Counting the levels of BeLi⁶⁺ under −2 at R = 1

An electron in ℝ³ has H = −½Δ − 4/r_A − 3/r_B in atomic units, with A and B fixed 1 apart. How many states, not counting spin, lie below E = −2?

Intervals for energies are rounded outwards (lower ends down, upper ends up). The percentage comes from the printed numbers.

The united atom, of charge 7, has n < 7/2 there, or 1 + 4 + 9 = 14 states. The classical phase space holds 13.3. None of this is a proof.

With ξ = r_A+r_B, η = r_B−r_A and axial angular momentum ±m, 2r_Ar_B(H + 2) splits into
X = −∂(ξ²−1)∂ + m²/(ξ²−1) + (ξ²−1) − 7ξ and Y = −∂(1−η²)∂ + m²/(1−η²) + (1−η²) − η.
Its positive prefactor keeps the number of negative directions, so each pair of eigenvalues with αᵢ + βⱼ < 0 is one level under −2, whose united-atom name has l = j+m and n = i+l+1. On Laguerre and Legendre series X and Y are diagonal plus squares. Dropping all squares gives αᵢ ≥ 2(2i+m+1) − m²/4 − 15.75 and βⱼ ≥ l(l+1) − 1. Keeping the squares among the first N and L coefficients raises these floors, and setting the other coefficients to zero gives ceilings. That brackets the number of levels at each m:
N | L | m=0 | m=1 | m=2 | m≥3 | states | time
0 | 0 | 0–12 | 0–6 | 0–2 | 0 | 0–28 | 1 ms
2 | 3 | 5–9 | 3–4 | 1 | 0 | 13–19 | 6 ms
3 | 5 | 5–6 | 3 | 1 | 0 | 13–14 | 7 ms
4 | 7 | 5 | 3 | 1 | 0 | 13 | 9 ms

Here are the eigenvalues, each certified to a unit in its last place, and the last β with which each α has a negative sum. All of them grow with m, so the first empty m ends the list.
m = 0: α = −10.0, −5.6, −0.2, …; β = 0.5, 2.5, 6.5, 12.5, …. −10.0 pairs up to 6.5 (1sσ to 3dσ); −5.6 pairs up to 2.5 (2sσ, 3pσ).
m = 1: α = −9.7, −3.9, 2.9, …; β = 2.7, 6.6, 12.5, …. −9.7 pairs up to 6.6 (2pπ, 3dπ); −3.9 pairs up to 2.7 (3pπ).
m = 2: α = −9.1, −2.2, …; β = 6.8, 12.7, …. −9.1 pairs up to 6.8 (3dδ).
m = 3: α = −8.3, …; β = 12.9, …. No sum is negative.
That makes exactly 5 + 2×(3 + 1) = 13 states.

Compared with the united atom, 3sσ has risen above −2. The last level in is 3pπ, in [−2.233, −2.232], and the first out is 3sσ, in [−1.949, −1.948]. Phase space was 2.3% too high.

At R = 2, X's last terms become 4(ξ²−1) − 14ξ, and Y's 4(1−η²) − 2η.
m = 0: α = −13.6, −7.3, 2.3, …; β = 1.4, 4.3, 8.1, 14.0, …. −13.6 pairs up to 8.1 (1sσ to 3dσ); −7.3 pairs up to 4.3 (2sσ, 3pσ).
m = 1: α = −12.0, −3.4, …; β = 4.8, 8.4, 14.2, …. −12.0 pairs up to 8.4 (2pπ, 3dπ).
m = 2: α = −9.9, 0.4, …; β = 9.3, 14.7, …. −9.9 pairs up to 9.3 (3dδ).
m = 3: α = −7.6, …; β = 15.5, …. No sum is negative.
That makes exactly 5 + 2×(2 + 1) = 11 states. From R = 1, the list loses 3pπ.

At R = 4, X's last terms become 16(ξ²−1) − 28ξ, and Y's 16(1−η²) − 4η.
m = 0: α = −23.0, −9.5, 7.9, …; β = 3.5, 10.3, 15.4, 20.8, 28.4, …. −23.0 pairs up to 20.8 (1sσ to 4fσ); −9.5 pairs up to 3.5 (2sσ).
m = 1: α = −17.5, −1.7, …; β = 10.8, 16.1, 21.2, …. −17.5 pairs up to 16.1 (2pπ, 3dπ).
m = 2: α = −11.7, …; β = 18.0, …. No sum is negative.
That makes exactly 5 + 2×(2) = 9 states. From R = 1, the list gains 4fσ but loses 3dδ, 3pπ and 3pσ.